A bulk donor with Rashba coupling, in a Zeeman field

In effective atomic units, H = ½p² + 0.2(σ_xp_y − σ_yp_x) − 0.05σ_z − 1/r, with Pauli matrices σ. Enclose E, the lowest level with J_z = L_z + σ_z/2 = 3/2 and even parity in z, in the 3D continuum.

Bounds, including intermediate ones, are rounded outwards (lower ones down, upper ones up), and each ε up to which W ≥ 0 is proved is rounded down. Gaps and percentages come from the printed numbers.

Without the attraction, H₀ has the lowest band ½p² − √((0.2p_y)² + (0.2p_x)² + 0.05²). At its minimum the spin lies along the field, and the energy is E₀ = −0.05.

Absorbing the coupling into a matrix gauge field costs at most (0.04 + 0.04)/2, so the diamagnetic inequality gives E ≥ −0.5 − 0.04 − 0.05 = −0.59. Giving 0.36p² to the attraction puts its lowest level in this sector, n = 2, at −0.125/0.72. Then the band of H₀ − 0.36p² starts at −0.2²/0.56 − 0.28·0.05²/0.08 ≥ −0.0802. Together, E ≥ −0.2539. From above, the trial function r e^(−λr) with nℓ, m, spin = 2p, 1, ↑ has ⟨H⟩ = 0.5λ² − 0.5λ − 0.05, and λ = 0.5 gives E ≤ −0.175.

To prove E ≥ ε, show that H − ε has no negative eigenvalue. For a share t of the kinetic energy, write H − ε = [t(p² + λ²)/2 − 1/r] + W. The bracket is diagonal in the Sturmians, which are Coulomb functions with the common exponent λ and ⟨1/r⟩ = 1. Its entries are tλn − 1, with n = radial nodes + ℓ + 1, so only the first few are negative. If W ≥ 0, then W ≥ WP(PWP)⁻¹PW for any projector P (Aronszajn), and with P on a few Sturmians that leaves a finite matrix. For one function φ, with w = ⟨s, Wφ⟩ on each Sturmian s, the determinant changes sign, so that one negative eigenvalue is lifted, if ⟨φ, Wφ⟩ + Σw²/(tλn − 1) < 0. Sturmians left out of a table have w = 0.

Take t = 0.634, λ = 0.7 and ε = −0.222. Then the band of H₀ − 0.317p² starts at −0.2²/0.732 − 0.366·0.05²/0.08 ≥ −0.06609. That is at least ε + tλ²/2 = −0.06667, so W ≥ 0. For the single Sturmian φ with nℓ, m, spin = 2p, 1, ↑,
  Wφ = [0.5124/r − 0.023 + 0.2(σ_xp_y − σ_yp_x) − 0.05σ_z]φ.
The table has each operator's element between s and φ at λ = 1. By scaling, w is their sum with the weights −0.023/0.7 ≈ −0.032857, 0.2 and −0.05/0.7 ≈ −0.071429, plus 0.5124 for s = φ.
s (nℓ, m, spin) | overlap | σ_xp_y − σ_yp_x | σ_z | w | tλn − 1 | w²/(tλn − 1)
2p, 1, ↑ | 2 | 0 | 2 | 0.30383 | −0.1124 | −0.82129
3p, 1, ↑ | −1 | 0 | −1 | 0.10429 | 0.3314 | 0.032820
3d, 2, ↓ | 0 | −2 | 0 | −0.40000 | 0.3314 | 0.48280
The last column and ⟨φ, Wφ⟩ = 0.30383 add up to −0.0018 < 0. That lifts the bracket's only negative entry, so E ≥ −0.222.

A mixture φ = Σ c·s does better, at t = 0.6, λ = 0.7 and ε = −0.212. Then the band of H₀ − 0.3p² starts at −0.2²/0.8 − 0.4·0.05²/0.08 = −0.0625. That covers ε + tλ²/2 = −0.065. With ⟨X⟩ for ⟨s, Xφ⟩ at λ = 0.7,
  w = ⟨s, Wφ⟩ = 0.28·n·c − 0.033⟨1⟩ + 0.2⟨σ_xp_y − σ_yp_x⟩ − 0.05⟨σ_z⟩.
s (nℓ, m, spin) | c | ⟨1⟩ | ⟨σ_xp_y − σ_yp_x⟩ | ⟨σ_z⟩ | w | tλn − 1 | w²/(tλn − 1)
2p, 1, ↑ | 20 | 62.86 | −14.00 | 62.86 | 3.183 | −0.16 | −63.32
3p, 1, ↑ | −4 | −45.714 | 2.4495 | −45.714 | 0.9242 | 0.26 | 3.285
3d, 2, ↓ | 7 | 31.750 | −40.775 | −31.750 | −1.735 | 0.26 | 11.58
4p, 1, ↑ | 0 | 9.035 | 4.427 | 9.035 | 0.1355 | 0.68 | 0.027
4d, 2, ↓ | −1 | −17.96 | 9.798 | 17.96 | 0.5343 | 0.68 | 0.42
4f, 1, ↑ | 1 | 5.714 | −5.422 | 5.714 | −0.4387 | 0.68 | 0.28
5p, 1, ↑ | 0 | 0 | −1.095 | 0 | −0.2190 | 1.1 | 0.044
5d, 2, ↓ | 0 | 2.673 | 0.1690 | −2.673 | 0.07924 | 1.1 | 0.0057
5f, 1, ↑ | 0 | −2.020 | 0.8944 | −2.020 | 0.3465 | 1.1 | 0.11
5g, 2, ↓ | 0 | 0 | −2.928 | 0 | −0.5856 | 1.1 | 0.31
Here Σ cw = 46.85 and the last column sums to −47.26. Their total is negative, so E ≥ −0.212.

Now P takes all Sturmians with n ≤ N. The upper bound is Rayleigh–Ritz's in the same shells, with its own λ, and both are checked in interval arithmetic.
N | functions | λ | t | lower | upper | gap/binding | seconds, given λ
2 | 1 | 0.65 | 0.69 | −0.2208 | −0.175 | 0.28 | 0.009
3 | 3 | 0.65 | 0.668 | −0.21184 | −0.21064 | 0.0074 | 0.01
4 | 6 | 0.65 | 0.667 | −0.211555 | −0.211435 | 7.4e-4 | 0.01
6 | 15 | 0.65 | 0.667 | −0.211526445 | −0.21152620 | 1.5e-6 | 0.01
8 | 28 | 0.65 | 0.66 | −0.21152639913 | −0.21152639879 | 2.1e-9 | 0.01
The binding energy obeys 0.16152639879 ≤ E₀ − E ≤ 0.16152639913, and relative gaps use its lower end. The earlier lower bounds fall short of the best upper one by 234% (diamagnetic inequality), 26% (shared kinetic energy), 6.5% (one-function projection) and 0.29% (mixture).

Perturbation theory from −1/8 adds −0.05 at first order, and −0.08 (ℓ = 2) at second order. Its total, −0.2550, is below the best lower bound by 27% of the binding energy.

At N = 4 and λ = 0.65, a small t leaves more Sturmians with tλn < 1, and a large t makes W ≥ 0 fail sooner:
t | 1/(tλ) | W ≥ 0 is proved up to ε = | lower
0.07 | 22.0 | −0.0648 | none found
0.2 | 7.69 | −0.0923 | none found
0.4 | 3.85 | −0.1366 | −0.21217
0.667 | 2.31 | −0.2114 | −0.211555
0.83 | 1.85 | −0.2983 | −0.2984

The best Ritz function's moments (uncertified), with the first trial's in brackets, are ⟨1/r⟩ ≈ 0.280 (0.250), ⟨r⟩ ≈ 4.38 (5.00), ⟨σ_xp_y − σ_yp_x⟩ ≈ −0.354 (0) and ⟨σ_z⟩ ≈ 0.717 (1.00). The weights of ℓ = 1, 2 and 3 are 0.8551, 0.1411 and 0.0036, with the rest at higher ℓ.

Varying the Zeeman field:
Zeeman field | E₀ | binding at least | at most
0 | −0.02 | 0.16182 | 0.16183
0.025 | −0.02781 | 0.16711 | 0.16712
0.05 | −0.05 | 0.16152 | 0.16153
0.1 | −0.1 | 0.15099 | 0.15100
0.2 | −0.2 | 0.14107 | 0.14108
So the binding energy isn't monotonic in it.

The sector's lowest level of H + gσ_z is concave in g, and its slope is the mean ⟨σ_z⟩. So the chords between lower bounds at ±g and E ≤ −0.21152639879 enclose that mean.
g | lower at g | lower at −g | mean ≥ | ≤
0.01 | −0.20454790993 | −0.21887608987 | 0.697 | 0.735
0.002 | −0.21009905611 | −0.21296855811 | 0.7136 | 0.7211
0.0002 | −0.21138299014 | −0.21166995627 | 0.71704 | 0.71779